Stability against breakup of charges (+4, −1, −1, −2) of masses (∞, 1, 1, 1)

Four point charges move in continuous three-dimensional space, with H = Σ pᵢ²/2mᵢ + Σᵢ<ⱼ qᵢqⱼ/rᵢⱼ and ħ = 1. Particles 1 to 4 have charges +4, −1, −1, −2 and masses ∞, 1, 1, 1. E is the bottom of the spectrum, with identical particles symmetric in space. Labels such as 12 name groups of particles. Is there a bound state, and by how much?

All bounds are rounded outwards (lower ones down, upper ones up). Percentages come from the printed numbers and, except the first trial function's, are rounded down.

By the HVZ theorem the continuum starts at the lowest breakup into two fragments. A trial energy proves binding only against lower bounds on those. A fragment with no attraction counts as 0, and a pair with attraction −g/r and ν = 1/mᵢ + 1/mⱼ has −g²/(2ν). Triples are bounded below by a verified local energy (Barta) or by their pairs. Upper bounds come from Gaussians or from their own breakups. Rounded outwards:
12, 13: g = 4, ν = 1, energy −8
14: g = 8, ν = 1, energy −32
123: [−13.684, −13.655], at least 70% below its pair 12
124, 134: [−34.548, −34.478], at least 7.7% below its pair 14

The breakups, up to symmetry, are:
fragments | their charges | energy
124 + 3 | +1, −1 | [−34.548, −34.478]
14 + 23 | +2, −2 | −32
123 + 4 | +2, −2 | [−13.684, −13.655]
12 + 34 | +3, −3 | −8
234 + 1 | −4, +4 | 0
The lowest is 124 + 3. If the lowest breakup has oppositely charged fragments, their 1/r tail binds them. Here every breakup is of that type. So the system is bound whatever a trial function gives.

A first trial function is exp(−Σ aᵢⱼrᵢⱼ²), with a₁₂ = a₁₃ = 0.91, a₁₄ = 18 and the rest zero. Its kinetic energy is (3/2)Σaν ≈ (3/2)(2 × 0.91 × 1 + 18 × 1) ≈ 29.7. Each ⟨1/r⟩ is √(8/(πΩ)), where Ω is the pair's resistance in a network of conductances aᵢⱼ: Ω₁₂ = Ω₁₃ = 1.099, Ω₁₄ = 0.05556, Ω₂₃ = 2.198, Ω₂₄ = Ω₃₄ = 1.154. The potential energy is −8 × 1.522 − 8 × 6.770 + 1.076 + 4 × 1.485 ≈ −59.3. The total, about −29.6, is 14% short of −34.548.

Sums of such Gaussians, symmetrized and with every aᵢⱼ locally optimized as a random search adds terms, under a growing cap on their widths, give in ball arithmetic the upper bounds U. Margins are relative, and rounded down.
Gaussians | U | margin below −34.548 | below −34.478 (no proof) | seconds
1 | −29.9 | −13.5% | −13.3% | 0.03
3 | −34.6 | 0.150% | 0.353% | 0.09
8 | −35.4 | 2.46% | 2.67% | 0.3
20 | −35.575 | 2.97% | 3.18% | 1.1
60 | −35.604 | 3.05% | 3.26% | 2.6
200 | −35.606 | 3.06% | 3.27% | 13

U first passes −34.548 with three Gaussians. The system is bound, by at least 1.05. A separate splitting of H into triples gives E ≥ −35.93, so the binding energy is at most 1.46.

In the last trial state (⟨1/r⟩ is rounded so as to raise the energy, and ⟨r⟩ is uncertified):
pairs | qᵢqⱼ | ⟨1/r⟩ | ⟨r⟩ | ⟨r⟩ of the pair alone
12, 13 | −4 | 2.1679 | 0.763 | 0.375
14 | −8 | 7.8245 | 0.193 | 0.188
23 | +1 | 1.1823 | 1.17 | –
24, 34 | +2 | 1.8861 | 0.802 | –